Proving Temple's hypothesis for ¹Σ⁺, ³Σ⁺ and ³Π in LiHeH₂⁵⁺ (line, R = 0.8 bohr)

Two electrons move in the continuum around fixed nuclei: Li, H(1), H(2) and He lie on a line in that order, with spacing R, where R = 0.8. In atomic units Ĥ = h₁ + h₂ + 1/r₁₂, with h = −∇²/2 − 3/r_Li − 1/r_H(1) − 1/r_H(2) − 2/r_He. Energies omit the nuclear repulsion, 1/0.8 + 2/0.8 + 3/0.8 + 2/1.6 + 3/1.6 + 6/2.4 = 13.125. The point group is C∞v, of whose rotations about the z axis only multiples of 45° are used to sort the states. In each of the sectors ¹Σ⁺ (totally symmetric), ³Σ⁺ and ³Π (transforming like x), the levels are E₀ ≤ E₁ ≤ …, with each multiplet counted once. How much repulsion must a bound on E₁ keep for Temple's inequality to bound E₀?

Bounds are rounded outwards (lower ones and ρ down, upper ones up). Gaps and widths come from the printed numbers, and the gaps are rounded up.

For a normalized ψ of K symmetrized correlated Gaussians, λ = ⟨Ĥ⟩ is an upper bound and r = (Ĥ − λ)ψ is the residual. If λ < ρ ≤ E₁, then (Ĥ − E₀)(Ĥ − ρ) ≥ 0, which gives Temple's E₀ ≥ λ − ‖r‖²/(ρ − λ). Even with half its kinetic energy, h is certified to stay above −13.3. So with T the electrons' kinetic energy and any s > 0, Ĥ + c ≥ (T + s)/2 for c = 26.6 + s/2. Dividing the product by Ĥ + c discounts the residual's short wavelengths, and gives the weighted bound E₀ ≥ λ − μ(ρ + c)/(ρ − λ) for a certified μ ≥ 2⟨r|(T + s)⁻¹|r⟩. Both norms are rounded up far enough to cover the rounding of λ.

The states of h below −1.1 are counted by the eigenvalues above 1 of its Birman–Schwinger kernel. Expanding that in 2024 Sturmians, with a bound on the rest, shows that eigenvalue number 32 is at most 0.983, so there are only 31: 11×σ + 6×π + 3×δ + φ. Gaussian orbitals |i⟩ approximate those, and 2×π + 2×σ more, marked °, allow for correlation. Bounds on their residuals prove h ≥ Σ eᵢ|i⟩⟨i| − 1.1(1 − P), where P projects on all 37. These are the main ones used below, with their radius about the centre of charge, their mean inverse distance from each kind of centre (which shows where they sit) and their e:

orbital | √⟨r²⟩ | ⟨1/r_Li⟩ | ⟨1/r_H(1)⟩ | ⟨1/r_H(2)⟩ | ⟨1/r_He⟩ | e
1σ | 1.07 | 2.88 | 1.44 | 0.71 | 0.45 | −7.334
2σ | 1.18 | 0.70 | 0.99 | 1.64 | 1.62 | −5.512
3σ | 1.29 | 0.98 | 1.30 | 1.07 | 1.32 | −4.133
1π | 1.43 | 0.83 | 0.90 | 0.75 | 0.55 | −3.412
4σ | 2.0 | 0.83 | 0.71 | 0.51 | 0.41 | −2.806
2π | 1.8 | 0.64 | 0.64 | 0.70 | 0.68 | −2.592
5σ | 2.1 | 0.58 | 0.64 | 0.87 | 0.68 | −2.459
6σ | 2.1 | 0.71 | 0.71 | 0.66 | 0.74 | −2.054
3π | 2.8 | 0.46 | 0.52 | 0.47 | 0.38 | −1.845
4π | 2.5 | 0.49 | 0.47 | 0.47 | 0.50 | −1.665
5π | 3.5 | 0.37 | 0.38 | 0.39 | 0.38 | −1.447
7π° | 2.2 | 1.36 | 0.90 | 0.57 | 0.42 | −0.688
13σ° | 2.3 | 1.64 | 0.97 | 1.17 | 1.09 | −0.386

Without repulsion a configuration has its bare energy, the sum of its e. A state with an electron outside P is only known to lie above −7.334 − 1.1 = −8.434, a ceiling on every bound from these orbitals. Bazley's projection restores part of the repulsion: by Cauchy–Schwarz, 1/r₁₂ is at least the operator that is (Q r₁₂ Q)⁻¹ on a set Q of configurations and 0 elsewhere, so that replacement lowers every level. A bound is set either by an eigenvalue of the matrix inside Q or by something left outside. Q starts from the lowest two configurations. Each later step adds the lowest one outside if that holds the bound down, and otherwise the one that gains most at that step. The first few give a certificate: with their bare energies D on a diagonal and a rounded matrix M ≥ Q r₁₂ Q, completing squares in D + M⁻¹ − x leaves as many negative ones as there are eigenvalues below x. That is done with the exact M⁻¹ and shown rounded, without terms under 0.0005, and rounding M and x can leave it a little below the table's row for the same configurations. The conclusions use each table's last row, and not these short certificates. Each table also shows how far below λ the two bounds on E₀ fall with that ρ, rounded up.

¹Σ⁺ has 13·14/2 (σ⊗σ) + 8·9/2 (π⊗π) + 3·4/2 (δ⊗δ) + 1·2/2 (φ⊗φ) = 134 configurations. With K = 256 (39 s), λ = −13.028135, ‖r‖² = 0.393, s = 5, c = 29.1 and μ = 8.48×10⁻⁶.

added to Q | its bare energy | ρ set by | ρ | ρ − λ | Temple gap | weighted gap
nothing |  | 1σ 2σ | −12.846 | 0.182135 | 2.16 | 0.000757
(1σ)² | −7.334 − 7.334 = −14.668 | 1σ 2σ | −12.846 | 0.182135 | 2.16 | 0.000757
1σ 2σ | −7.334 − 5.512 = −12.846 | Q's matrix | −12.254 | 0.774135 | 0.508 | 0.000185
1σ 3σ | −7.334 − 4.133 = −11.467 | Q's matrix | −12.211 | 0.817135 | 0.481 | 0.000176
(2σ)² | −5.512 − 5.512 = −11.024 | Q's matrix | −12.205 | 0.823135 | 0.478 | 0.000175
1σ 6σ | −7.334 − 2.054 = −9.388 | Q's matrix | −12.202 | 0.826135 | 0.476 | 0.000174
2σ 4σ | −5.512 − 2.806 = −8.318 | Q's matrix | −12.199 | 0.829135 | 0.474 | 0.000173
all 134 |  | Q's matrix | −12.173 | 0.855135 | 0.460 | 0.000168

Dropping the repulsion already gives ρ > λ. For the first three, with x = −12.212:

rows of M | rows of M⁻¹, to four decimals | diagonal of D + M⁻¹ − x
0.757  −0.185  −0.072 | 1.3770  0.1806  0.1249 | −1.0790
−0.185  1.790  −0.549 | 0.1806  0.6486  0.2324 | 0.0146
−0.072  −0.549  1.588 | 0.1249  0.2324  0.7157 | 1.4607

The quadratic form is about 1.461(v₃ + 0.085v₁ + 0.159v₂)² − 1.090(v₁ − 0.148v₂)² + 0.0013v₂². Outside Q nothing is below (2σ)² at −11.024, so E₁ ≥ −12.212, against the table's −12.211.

³Σ⁺ has 13·12/2 (σ⊗σ) + 8·7/2 (π⊗π) + 3·2/2 (δ⊗δ) = 109 configurations. With K = 256 (32 s), λ = −12.257681, ‖r‖² = 0.362, s = 5, c = 29.1 and μ = 1.02×10⁻⁵.

added to Q | its bare energy | ρ set by | ρ | ρ − λ | Temple gap | weighted gap
nothing |  | 1σ 3σ | −11.467 | 0.790681 | 0.458 | 0.000228
1σ 2σ | −7.334 − 5.512 = −12.846 | 1σ 3σ | −11.467 | 0.790681 | 0.458 | 0.000228
1σ 3σ | −7.334 − 4.133 = −11.467 | Q's matrix | −10.833 | 1.424681 | 0.255 | 0.000131
1σ 6σ | −7.334 − 2.054 = −9.388 | Q's matrix | −10.817 | 1.440681 | 0.252 | 0.000130
1σ 5σ | −7.334 − 2.459 = −9.793 | Q's matrix | −10.806 | 1.451681 | 0.250 | 0.000129
3σ 4σ | −4.133 − 2.806 = −6.939 | Q's matrix | −10.802 | 1.455681 | 0.249 | 0.000129
1σ 13σ° | −7.334 − 0.386 = −7.720 | Q's matrix | −10.799 | 1.458681 | 0.249 | 0.000128
all 109 |  | Q's matrix | −10.768 | 1.489681 | 0.244 | 0.000126

Dropping the repulsion already gives ρ > λ. For the first three, with x = −10.818:

rows of M | rows of M⁻¹, to four decimals | diagonal of D + M⁻¹ − x
1.901  −0.439  −0.003 | 0.5603  0.1480  0.0231 | −1.4677
−0.439  1.715  −0.343 | 0.1480  0.6404  0.0970 | −0.0086
−0.003  −0.343  2.269 | 0.0231  0.0970  0.4554 | 1.8854

The quadratic form is about 1.885(v₃ + 0.012v₁ + 0.051v₂)² − 1.468(v₁ − 0.100v₂)² + 0.0011v₂². Outside Q nothing is below 1σ 4σ at −10.140, so E₁ ≥ −10.818, against the table's −10.817.

³Π has 13·8 (σ⊗π) + 8·3 (π⊗δ) + 3·1 (δ⊗φ) = 131 configurations. With K = 256 (41 s), λ = −10.03194, ‖r‖² = 0.311, s = 5, c = 29.1 and μ = 4.18×10⁻⁵. This ψ also reaches ³Φ, which Bazley's bound puts above −8.434.

added to Q | its bare energy | ρ set by | ρ | ρ − λ | Temple gap | weighted gap
nothing |  | 1σ 2π | −9.926 | 0.10594 | 2.94 | 0.00757
1σ 1π | −7.334 − 3.412 = −10.746 | 1σ 2π | −9.926 | 0.10594 | 2.94 | 0.00757
1σ 2π | −7.334 − 2.592 = −9.926 | Q's matrix | −9.410 | 0.62194 | 0.501 | 0.00133
1σ 5π | −7.334 − 1.447 = −8.781 | Q's matrix | −9.400 | 0.63194 | 0.493 | 0.00131
1σ 7π° | −7.334 − 0.688 = −8.022 | Q's matrix | −9.390 | 0.64194 | 0.485 | 0.00129
1σ 4π | −7.334 − 1.665 = −8.999 | Q's matrix | −9.380 | 0.65194 | 0.478 | 0.00127
4σ 2π | −2.806 − 2.592 = −5.398 | Q's matrix | −9.378 | 0.65394 | 0.476 | 0.00127
all 131 |  | Q's matrix | −9.364 | 0.66794 | 0.466 | 0.00124

Dropping the repulsion already gives ρ > λ. For the first three, with x = −9.401:

rows of M | rows of M⁻¹, to four decimals | diagonal of D + M⁻¹ − x
1.564  −0.341  −0.066 | 0.6654  0.1141  0.0260 | −0.6796
−0.341  2.081  −0.402 | 0.1141  0.5112  0.0618 | −0.0138
−0.066  −0.402  3.446 | 0.0260  0.0618  0.2979 | 0.9179

The quadratic form is about 0.918(v₃ + 0.028v₁ + 0.067v₂)² − 0.680(v₁ − 0.165v₂)² + 0.0005v₂². Outside Q nothing is below 1σ 3π at −9.179, so E₁ ≥ −9.401, against the table's −9.400.

Below, E₀ is enclosed by λ and the smallest gap. Separate Ritz calculations bound E₁ from above. The width of E₀'s enclosure is given relative to the ionization energy (the ion's ground energy, from a separate trial function, less this level's upper bound: −7.325 + 13.028 = 5.703 for ¹Σ⁺, −7.325 + 12.257 = 4.932 for ³Σ⁺, −7.325 + 10.031 = 2.706 for ³Π).

sector | leading configurations of E₀ → E₁ (uncertified) | E₀ | width | E₁ | E₁ − E₀
¹Σ⁺ | (1σ)² (91%) → 1σ 2σ (88%) | [−13.028303, −13.028135] | 0.0029% | [−12.173, −12.113] | [0.855, 0.916]
³Σ⁺ | 1σ 2σ (98%) → 1σ 3σ (97%) | [−12.257807, −12.257681] | 0.0026% | [−10.768, −10.726] | [1.489, 1.532]
³Π | 1σ 1π (94%) → 1σ 2π (92%) | [−10.03318, −10.03194] | 0.046% | [−9.364, −9.332] | [0.667, 0.702]

The lowest triplet is ³Σ⁺, as the same methods give ³Π ≥ −10.03318, ³Δ ≥ −8.937 and at least −8.434 in every other sector.